Free energy of the spin-½ Heisenberg ferromagnet in a field on the bilayer square lattice at T = 4

The infinite bilayer square lattice has sites A and B in each cell (x,y). The bonds are A–A(1,0), A–A(0,1), A–B, B–B(1,0), B–B(0,1) and their translates, where a bare letter means cell 0. Each site has Pauli matrices σ = (X, Y, Z), and H is the sum of −σᵢ·σⱼ over bonds and −Zᵢ over sites. Bound f = −T ln tr e^(−H/T) per site.

Bounds are rounded outwards (lower ones down, upper ones up). Gaps and their scale Δ come from the printed numbers, and Δ is rounded up.

Cover the lattice with copies of a tile of N sites. The product of their Gibbs states gives Nf ≤ −T ln tr e^(−H_tile/T) + ⟨cut bonds⟩ (Gibbs–Bogoliubov). For a lower bound, put bonds related by H's symmetries in one class, and divide each coupling in the tile by the share of its class that the tiles keep. H is then the mean of that tiling's symmetric images, and as f is concave in H, Nf is at least the scaled tile's free energy.

The tile 1 = A, 2 = B has these levels, with Sᶻ = ΣZᵢ/2.
total spin 0: 3
total spin 1: −1
These are without the field, which adds −2 Sᶻ.
The trace is e^(3/4) + e^(1/4) + e^(−1/4) + e^(−3/4) ≈ 4.6522, and the cut bonds add −0.3310, so f ≤ −3.2401. It lacks a class of bond, and so gives no lower bound.

The tile 1 = A(0,−1), 2 = B(0,−1), 3 = A, 4 = B, repeated by (1,0) and (0,2), has these levels.
total spin 0: 0, 8
total spin 1: 0 (×2), 4
total spin 2: −4
These are without the field, which adds −2 Sᶻ.
The trace is e^(2) + e^(3/2) + e^(1) + 3e^(1/2) + 4 + … ≈ 26.081, and the cut bonds add −0.7207, so f ≤ −3.4413. Scaling 1–3, 2–4 by 4 makes the trace e^(7/2) + e^(3) + e^(5/2) + 2e^(2) + 2e^(3/2) + … ≈ 95.86, so f ≥ −4.5629.

The tile 1 = A(0,−1), 2 = B(0,−1), 3 = A, 4 = B, 5 = A(0,1), 6 = B(0,1), repeated by (1,0) and (0,3), has these levels.
total spin 0: the characteristic polynomial has the factor E³ − 15E² + 27E + 51, and the levels are −1.128, 1, 3.611, 5, 12.518
total spin 1: the characteristic polynomial has the factor E⁴ − 10E³ − 8E² + 138E + 7, and the levels are −3.486, 2 − √17, −1, −0.051, 3, 4.296, 5, 2 + √17, 9.241
total spin 2: −5, −3, −1 (×2), 3
total spin 3: −7
These are without the field, which adds −2 Sᶻ.
With them unrounded, the trace is e^(13/4) + e^(11/4) + 2e^(9/4) + 3e^(7/4) + e^(1.37) + … ≈ 146.65, and the cut bonds add −1.0993, so f ≤ −3.5085. Scaling 1–3, 2–4, 3–5, 4–6 by 3 makes the trace e^(21/4) + e^(19/4) + e^(17/4) + 2e^(15/4) + 3e^(13/4) + … ≈ 721.5, so f ≥ −4.3876.

These are the bounds from the most compact tiles found, with times that leave out that search.
N | bonds kept | f ≥ | f ≤ | time
2 | 1 of 5 | – | −3.2401 | 0.02 s
4 | 4 of 10 | −4.5629 | −3.4413 | 0.02 s
6 | 7 of 15 | −4.3876 | −3.5085 | 0.04 s
8 | 12 of 20 | −4.2288 | −3.6480 | 0.08 s
12 | 20 of 30 | −4.1536 | −3.7133 | 4 s

Now order the sites by y, then x, then letter. Give each a shield, a few earlier sites, and let h be its bonds to earlier sites plus its field. By strong subadditivity, f is at least the mean over sites of ⟨h⟩ − T[S(site and shield) − S(shield)]. Each term alone is at least −T ln λmax(R), where R is e^(−h/T) traced over the site.
A has the earlier neighbours A(−1,0), A(0,−1), and R has eigenvalues 2.063, 2.266, 2.511, 2.767. Its shield then grows by B(−1,0), A(1,−1), B(0,−1).
B has the earlier neighbours A, B(−1,0), B(0,−1), and R has eigenvalues 2.109 (×2), 2.347 (×2), 2.544, 2.801, 3.068, 3.346. Its shield then grows by B(1,−1), B(2,−1).
So −2 ln(2.767 × 3.346) gives f ≥ −4.46. The Markov entropy decomposition instead minimizes that mean over density matrices that agree wherever their images under H's symmetries overlap, with shields grown to k sites. Its gap to the best tiling's f ≤ −3.7133 is given relative to Δ = 1.23, the most that the best lower bound lets f lie below −T ln 2.
k | unknown averages | f ≥ | gap/Δ | time
2 | 27 | −4.1779 | 38% | 0.1 s
3 | 48 | −4.1012 | 32% | 0.1 s
4 | 198 | −4.0221 | 25% | 0.5 s
5 | 823 | −4.0003 | 23% | 6 s

These are some uncertified averages in the density matrices that attain those bounds, with a dash where none of them holds the sites.
average | k = 2 | k = 3 | k = 5
⟨XX⟩ on A, A(1,0) | 0.197 | 0.177 | 0.134
⟨ZZ⟩ on A, A(1,0) | 0.422 | 0.452 | 0.500
⟨XX⟩ on A, B | 0.198 | 0.162 | 0.135
⟨ZZ⟩ on A, B | 0.423 | 0.445 | 0.498
⟨Z⟩ on A | 0.543 | 0.589 | 0.656
⟨ZZ⟩ on A, B(−1,0) | 0.456 | 0.416 | 0.470
⟨ZZ⟩ on A(−1,0), A(0,−1) | 0.454 | 0.482 | 0.467
⟨ZZ⟩ on A(0,−1), B(−1,0) | – | 0.451 | 0.491

With translations as the only lattice symmetry, k = 4 gives −4.0524. For comparison, the high-temperature series −T ln 2 − (17/4)T⁻¹ − (67/24)T⁻³ is no bound. It is set beside the bounds on f here.
T | k = 4 ≥ | tiles ≤ | series
16 | −11.361 | −11.282 | −11.357
8 | −6.113 | −5.949 | −6.082
4 | −4.023 | −3.713 | −3.879
2 | −3.580 | −3.381 | −3.860
1 | −3.512 | −3.463 | −7.735